Anticommutation bounds for the Kitaev model on a trivalent cage of 2 triangles, 2 quadrilaterals, 3 pentagons, 2 hexagons and 1 heptagon

With Pauli matrices X, Y, Z on 16 sites, H is the sum of
−XᵢXⱼ on i–j = 1–7, 2–3, 4–12, 5–6, 8–9, 10–11, 13–14, 15–16
−YᵢYⱼ on i–j = 1–2, 3–11, 4–5, 6–7, 8–16, 9–10, 12–13, 14–15
−ZᵢZⱼ on i–j = 1–6, 2–9, 3–4, 5–13, 7–8, 10–15, 11–12, 14–16
Bound its lowest eigenvalue E₀.

Bounds are rounded outwards (lower ones down, upper ones up). Percentages come from the printed bounds.

The 24 terms alone give E₀ ≥ −24×1 = −24. If strings P anticommute in pairs, (Σ cP)² = Σ c². Split H into such groups, and add up their minima:
  −X₁X₇ − Y₆Y₇ − Z₁Z₆ ≥ −√3
  −X₂X₃ − Y₁Y₂ − Z₂Z₉ ≥ −√3
  −X₄X₁₂ − Y₄Y₅ − Z₃Z₄ ≥ −√3
  −X₅X₆ ≥ −1
  −X₈X₉ − Y₈Y₁₆ − Z₇Z₈ ≥ −√3
  −X₁₀X₁₁ − Y₉Y₁₀ − Z₁₀Z₁₅ ≥ −√3
  −X₁₃X₁₄ − Y₁₂Y₁₃ − Z₅Z₁₃ ≥ −√3
  −X₁₅X₁₆ − Y₁₄Y₁₅ − Z₁₄Z₁₆ ≥ −√3
  −Y₃Y₁₁ − Z₁₁Z₁₂ ≥ −√2
So E₀ ≥ −7×√3 − 1 − √2 ≥ −14.539.

Halving some terms between two groups does better:
  −0.5X₁X₇ − 0.5Y₁Y₂ − 0.5Z₁Z₆ ≥ −√0.75
  −0.5X₁X₇ − 0.5Y₆Y₇ − 0.5Z₇Z₈ ≥ −√0.75
  −0.5X₂X₃ − 0.5Y₁Y₂ − 0.5Z₂Z₉ ≥ −√0.75
  −0.5X₂X₃ − 0.5Y₃Y₁₁ − 0.5Z₃Z₄ ≥ −√0.75
  −0.5X₄X₁₂ − 0.5Y₄Y₅ − 0.5Z₃Z₄ ≥ −√0.75
  −0.5X₄X₁₂ − 0.5Y₁₂Y₁₃ − 0.5Z₁₁Z₁₂ ≥ −√0.75
  −0.5X₅X₆ − 0.5Y₄Y₅ − 0.5Z₅Z₁₃ ≥ −√0.75
  −0.5X₅X₆ − 0.5Y₆Y₇ − 0.5Z₁Z₆ ≥ −√0.75
  −0.5X₈X₉ − 0.5Y₈Y₁₆ − 0.5Z₇Z₈ ≥ −√0.75
  −0.5X₈X₉ − 0.5Y₉Y₁₀ − 0.5Z₂Z₉ ≥ −√0.75
  −0.5X₁₀X₁₁ − 0.5Y₃Y₁₁ − 0.5Z₁₁Z₁₂ ≥ −√0.75
  −0.5X₁₀X₁₁ − 0.5Y₉Y₁₀ − 0.5Z₁₀Z₁₅ ≥ −√0.75
  −0.5X₁₃X₁₄ − 0.5Y₁₂Y₁₃ − 0.5Z₅Z₁₃ ≥ −√0.75
  −0.5X₁₃X₁₄ − 0.5Y₁₄Y₁₅ − 0.5Z₁₄Z₁₆ ≥ −√0.75
  −0.5X₁₅X₁₆ − 0.5Y₈Y₁₆ − 0.5Z₁₄Z₁₆ ≥ −√0.75
  −0.5X₁₅X₁₆ − 0.5Y₁₄Y₁₅ − 0.5Z₁₀Z₁₅ ≥ −√0.75
So E₀ ≥ −16×√0.75 ≥ −13.857.

From above, take a stabilizer state with X₄X₁₂ = X₈X₉ = Y₁Y₂ = Y₃Y₁₁ = Y₆Y₇ = Z₅Z₁₃ = Z₁₀Z₁₅ = Z₁₄Z₁₆ = +1. The other 16 terms average 0, as each anticommutes with one of these (X₁X₇ with Y₁Y₂, X₂X₃ with Y₁Y₂, X₅X₆ with Y₆Y₇, X₁₀X₁₁ with Y₃Y₁₁, X₁₃X₁₄ with Z₅Z₁₃, X₁₅X₁₆ with Z₁₀Z₁₅, Y₄Y₅ with X₄X₁₂, Y₈Y₁₆ with X₈X₉, …). So E₀ ≤ −8×1 = −8.

A Lanczos vector on 65,536 states certifies E₀ ≤ −12.71484. Relative to that upper bound, the groups are 9.0% off and the stabilizer state 37%. A moment bound minimizes ⟨H⟩ requiring only ⟨O†O⟩ ≥ 0, for O in the span of 1 and:
  the 48 single Paulis (24 moments after symmetry): no gain over −24
  the 24 terms, knowing only which anticommute (Lovász): E₀ ≥ −13.857, 9.0% off
  the terms, with their true products (252 moments): E₀ ≥ −13.857, 9.0% off
  + all strings on a site or bond (372 moments, 0.1 s): E₀ ≥ −13.857, 9.0% off
  + products of touching terms (1162 moments, 0.7 s): E₀ ≥ −12.920, 1.6% off

Uncertified means of each type of term:
term | Lovász | last relaxation | a ground state
XX | 0.577 | 0.524 | 0.497
YY | 0.577 | 0.545 | 0.544
ZZ | 0.577 | 0.546 | 0.548